Lower bounds for two species far apart: the molecule AsClS (SMILES S=[As]Cl) and BeO at 1.29 Å (singlet), in the valence orbitals of 6-31G

A. The molecule AsClS (SMILES S=[As]Cl). Its nuclei are fixed at these points, in Å:
S 0.718 −1.612 0
As −0.637 −0.102 0
Cl 0.562 1.714 0
We keep 18 electrons in 12 localized RHF/6-31G valence orbitals, freeze 48 core electrons and leave out everything beyond the span of the intrinsic atomic orbitals (built on a minimal ANO-RCC basis). Filled in Hartree–Fock: 1 = s(S), 2 = p(S), 3 = σ(S–As), 4 = πz(S–As), 5 = s(As), 6 = σ(As–Cl), 7 = s(Cl), 8 = pz(Cl), 9 = p(Cl). Empty: 10 = σ*(S–As), 11 = πz*(S–As), 12 = σ*(As–Cl). Its Hartree–Fock energy is −3090.79877 hartree.

B. BeO, with its nuclei 1.29 Å apart along z. We keep 8 electrons in 8 localized RHF/6-31G valence orbitals, freeze 4 core electrons and leave out everything beyond the span of the intrinsic atomic orbitals (built on a minimal ANO-RCC basis, with the valence p shell on Be). Filled in Hartree–Fock: 1 = σ(Be–O), 2 = πx(Be–O), 3 = πy(Be–O), 4 = sp(O). Empty: 5 = sp(Be), 6 = σ*(Be–O), 7 = πx*(Be–O), 8 = πy*(Be–O). Its Hartree–Fock energy is −89.37864 hartree.

They are too far apart to interact, so H = H_A + H_B, where each part is the Hamiltonian in that species' orbitals, defined by its integrals rounded to doubles. Let E_A(N), E_B(N) and E(N) be the lowest energies of H_A, H_B and H with N electrons, at any spin, in this finite basis and not the continuum. Energies are in millihartree, measured from the Hartree–Fock energies as rounded above. Hartree–Fock means the solution that our iterations reach, which need not be the lowest. Bounds are proved, rounding errors included, and other numbers are only computed. The bounds are rounded outwards, and the windows between them come from the printed numbers. A solve can stop short of its optimum, usually by under 0.1 millihartree, so two solves of the same program can differ slightly.

A lower bound L comes from a semidefinite program that writes H − L as a sum of squares, plus terms that vanish at this electron number. The P, Q and G conditions supply the squares O†O in which O is a sum of terms a_p a_q (P), of terms a†_p a†_q (Q), or of terms a†_p a_q and a constant (G). The T2′ condition supplies (C + u)†(C + u) + (C + v)(C + v)†, whose three-body parts cancel. Here C is a sum of cubic terms a†_p a_q a_r, and u and v are sums of single annihilators. We average over the directions of the spin, and use the doublet part of T2′, with the terms E_pq a_r, where E_pq = a†_p↑ a_q↑ + a†_p↓ a_q↓. The dual program minimizes the energy over one- and two-electron density matrices that give the vanishing terms a zero mean and no allowed square a negative one. No real state need have these relaxed density matrices.

An upper bound comes from a trial state, at the spin that comes out lowest among those that we try. At each spin we try two or more choices of orbitals and starting point, suggested by a rough solve with T2′ in full, and keep the most promising.

First A alone, as a cation, neutral and anion, with upper bounds from selected-CI trial states.
N | trial state | E_A(N) ≤ | with P, Q and G, ≥ | with T2′, ≥
17 | doublet | 269.7 | 240.5 | 267.2
18 | singlet | −85.6 | −96.9 | −86.3
19 | doublet | −101.5 | −108.5 | −102.0

Next B alone, as a cation, neutral and anion, with upper bounds from selected-CI trial states.
N | trial state | E_B(N) ≤ | with P, Q and G, ≥ | with T2′, ≥
7 | doublet | 291.1 | 280.6 | 289.8
8 | singlet | −88.5 | −94.9 | −89.3
9 | doublet | −117.4 | −129.1 | −118.8

H conserves the number of electrons on each side, so E(N) is the least of E_A(N_A) + E_B(N − N_A) over integers N_A. We can bound each such case by adding the separate bounds. A single program for both species knows only the total, so it can do no better, and its relaxed density matrices need not give N_A a definite value.

N = 26, with no net charge. The cases that the tables above cover are these.
N_A | upper bound | lower, with P, Q and G | with T2′
17 | 269.7 − 117.4 = 152.3 | 240.5 − 129.1 = 111.4 | 267.2 − 118.8 = 148.4
18 | −85.6 − 88.5 = −174.1 | −96.9 − 94.9 = −191.8 | −86.3 − 89.3 = −175.6
19 | −101.5 + 291.1 = 189.6 | −108.5 + 280.6 = 172.1 | −102.0 + 289.8 = 187.8
So E(26) ≤ −174.1. The single program gives these bounds. Its shortfall is measured from the least of the sums above, with or without T2′ accordingly.
conditions | mean of N_A | variance of N_A | E(26) ≥ | window | shortfall
P, Q and G | 17.98 | 0.005 | −194.4 | 20.3 | 2.6
T2′ with p, q and r on the same species | 18.00 | 0.000 | −175.6 | 1.5 | within rounding
T2′ in full | 18.00 | 0.000 | −175.6 | 1.5 | within rounding

N = 25, a net charge of +1. The cases that the tables above cover are these.
N_A | upper bound | lower, with P, Q and G | with T2′
17 | 269.7 − 88.5 = 181.2 | 240.5 − 94.9 = 145.6 | 267.2 − 89.3 = 177.9
18 | −85.6 + 291.1 = 205.5 | −96.9 + 280.6 = 183.7 | −86.3 + 289.8 = 203.5
So E(25) ≤ 181.2. The single program gives these bounds. Its shortfall is measured from the least of the sums above, with or without T2′ accordingly.
conditions | mean of N_A | variance of N_A | E(25) ≥ | window | shortfall
P, Q and G | 17.44 | 0.010 | 86.8 | 94.4 | 58.8
T2′ with p, q and r on the same species | 17.45 | 0.005 | 121.7 | 59.5 | 56.2
T2′ in full | 17.45 | 0.002 | 121.8 | 59.4 | 56.1

N_A is an integer, so X = (N_A − 17)(N_A − 18) is never negative. Yet in the last row its mean is 0.002 − 0.45·0.55 = −0.246. So we bound H − μX, which lies below H for μ ≥ 0, with T2′ in full. That can gain at most 0.246 μ, and the best μ brings the relaxed mean of X to zero. We round the largest possible gains up.
We start at the μ whose largest possible gain is about 45% of the window, and choose up to five more from the results so far and the window that is left.
μ | largest possible gain | E(25) ≥ | gain | relaxed mean of N_A | of X
110 | 27.1 | 148.3 | 26.5 | 17.41 | −0.236
220 | 54.2 | 172.1 | 50.3 | 17.28 | −0.175
260 | 64.0 | 176.9 | 55.1 | 17.07 | −0.049
330 | 81.2 | 9.7 | −112.1 | 11.97 | 33.642
320 | 78.8 | 128.7 | 6.9 | 15.36 | 5.280
310 | 76.3 | 162.0 | 40.2 | 16.22 | 2.024
The window is now 4.3.

N = 27, a net charge of −1. The cases that the tables above cover are these.
N_A | upper bound | lower, with P, Q and G | with T2′
18 | −85.6 − 117.4 = −203.0 | −96.9 − 129.1 = −226.0 | −86.3 − 118.8 = −205.1
19 | −101.5 − 88.5 = −190.0 | −108.5 − 94.9 = −203.4 | −102.0 − 89.3 = −191.3
So E(27) ≤ −203.0. The single program gives these bounds. Its shortfall is measured from the least of the sums above, with or without T2′ accordingly.
conditions | mean of N_A | variance of N_A | E(27) ≥ | window | shortfall
P, Q and G | 18.44 | 0.007 | −287.7 | 84.7 | 61.7
T2′ with p, q and r on the same species | 18.46 | 0.007 | −260.8 | 57.8 | 55.7
T2′ in full | 18.46 | 0.007 | −260.6 | 57.6 | 55.5

N_A is an integer, so X = (N_A − 18)(N_A − 19) is never negative. Yet in the last row its mean is 0.007 − 0.46·0.54 = −0.241. So we bound H − μX, which lies below H for μ ≥ 0, with T2′ in full. That can gain at most 0.241 μ, and the best μ brings the relaxed mean of X to zero.
μ | largest possible gain | E(27) ≥ | gain | relaxed mean of N_A | of X
110 | 26.6 | −234.6 | 26.0 | 18.44 | −0.230
220 | 53.1 | −211.6 | 49.0 | 18.30 | −0.166
260 | 62.7 | −206.4 | 54.2 | 18.13 | −0.067
300 | 72.3 | −205.6 | 55.0 | 18.04 | 0.022
The window is now 2.6.